Consistent marginals for a spin-(½, 1) Heisenberg strip with two sites and five squares per cell

Each cell n ∈ ℤ has spins aₙ and bₙ of lengths ½ and 1 (ħ = 1), and

H = Σₙ [aₙ·bₙ + aₙ·aₙ₊₁ + bₙ·bₙ₊₁ + bₙ·aₙ₊₂].

Bound the ground-state energy per cell, e, by requiring a cluster's density matrix to look translation invariant.

Gaps and percentages come from the printed, rounded numbers. A tiny safety margin can put a bound just below a level that is a round number.

On the consecutive sites a₁, b₁, a₂, b₂, a₃, b₃, a₄ (written a₁…a₄), sharing each term equally among its copies gives

K = (1/3) (a₁·b₁ + a₂·b₂ + a₃·b₃ + a₁·a₂ + a₂·a₃ + a₃·a₄) + (1/2) (b₁·b₂ + b₂·b₃ + b₁·a₃ + b₂·a₄),

whose translates add up to H. The lowest sectors of K begin at −2.425 for total spin 0 (13 multiplets), −3.0497 for 1 (30) and −2.531 for 2 (29). So e ≥ −3.0497 (bounds are verified and rounded outwards). Averaged over translations, the true state has the same reduced density matrix (marginal) on a₁…a₃ and a₂…a₄, and minimizing ⟨K⟩ under that condition raises the bound to −3. To see what matters, each row below requires one more operator to have the same mean on all its copies in the cluster. Each was picked for its gain and simplicity, from up to 13 tried at that step.

operator | copies' means in the previous optimal density matrix | e ≥ | part of the full gain so far
aₙ·bₙ | −0.74, −0.57, −0.64 | −3.0289 | 42%
aₙ·aₙ₊₁ | −0.46, −0.28, −0.32 | −3 | 100%

The multipliers of these conditions add terms that cancel between translates. Rounded, they give the certificate

K′ = 0.5 a₂·b₂ + 0.5 a₃·b₃ + 0.5 a₂·a₃ + 0.5 a₃·a₄ + 0.5 b₁·b₂ + 0.5 b₂·b₃ + 0.5 b₁·a₃ + 0.5 b₂·a₄.

The cluster also holds a₁, which this operator leaves free but the sectors count. The lowest sectors of K′ begin at −2.250 for total spin 0, −3.00000 for 1 and −3 for 2. So e ≥ −3.00001. The last row's −3 was confirmed in exact arithmetic, in a separate certificate.

Matrix-product states of bond dimension χ give e ≤ −2.555 (χ = 2), −2.767 (χ = 4), −2.818 (χ = 8), −2.825 (χ = 16) and −2.827 (χ = 32). The best product state found has −2.250, so the correlation energy is about 0.577. The table's three lower bounds impose no condition, equal means for the terms of H, and equal marginals. The gap from the third to −2.827 is given relative to the correlation energy.

best cluster tried of each length | states | no condition | terms of H | marginals | gap | time
b₁…a₃ | 36 | −3.75 | −3.75 | −3.75 | 160% | 0.3 s
b₁…b₃ | 108 | −3.184 | −3.171 | −3.171 | 60% | 0.08 s
b₁…a₄ | 216 | −3 | −3 | −3 | 30% | 0.08 s
a₁…a₄ | 432 | −3.0497 | −3 | −3 | 30% | 0.1 s
a₁…b₄ | 1296 | −3.145 | −3.00001 | −3.00001 | 30% | 0.3 s
b₁…b₅ | 3888 | −2.984 | −2.938 | −2.907 | 14% | 6 s

Hence −2.907 ≤ e ≤ −2.827. The lower bound comes from the marginals on b₁…b₅, by a separate certificate that is not printed. On b₁…b₅, operators outside H close 28% of the gap left at −2.938.

uncertified mean | optimum on 7 spins | on 9 | trial state
aₙ·bₙ | −0.667 | −0.648 | −0.628
aₙ·aₙ₊₁ | −0.333 | −0.322 | −0.314
bₙ·bₙ₊₁ | −1.333 | −1.303 | −1.257
bₙ·aₙ₊₂ | −0.667 | −0.634 | −0.628

The optimum has entropy 1.58 bits on a₁…a₄ but 2.30 on a₁…a₃, a drop that no translation-invariant state can have. On b₁…b₅ the drop is 0.46 bits.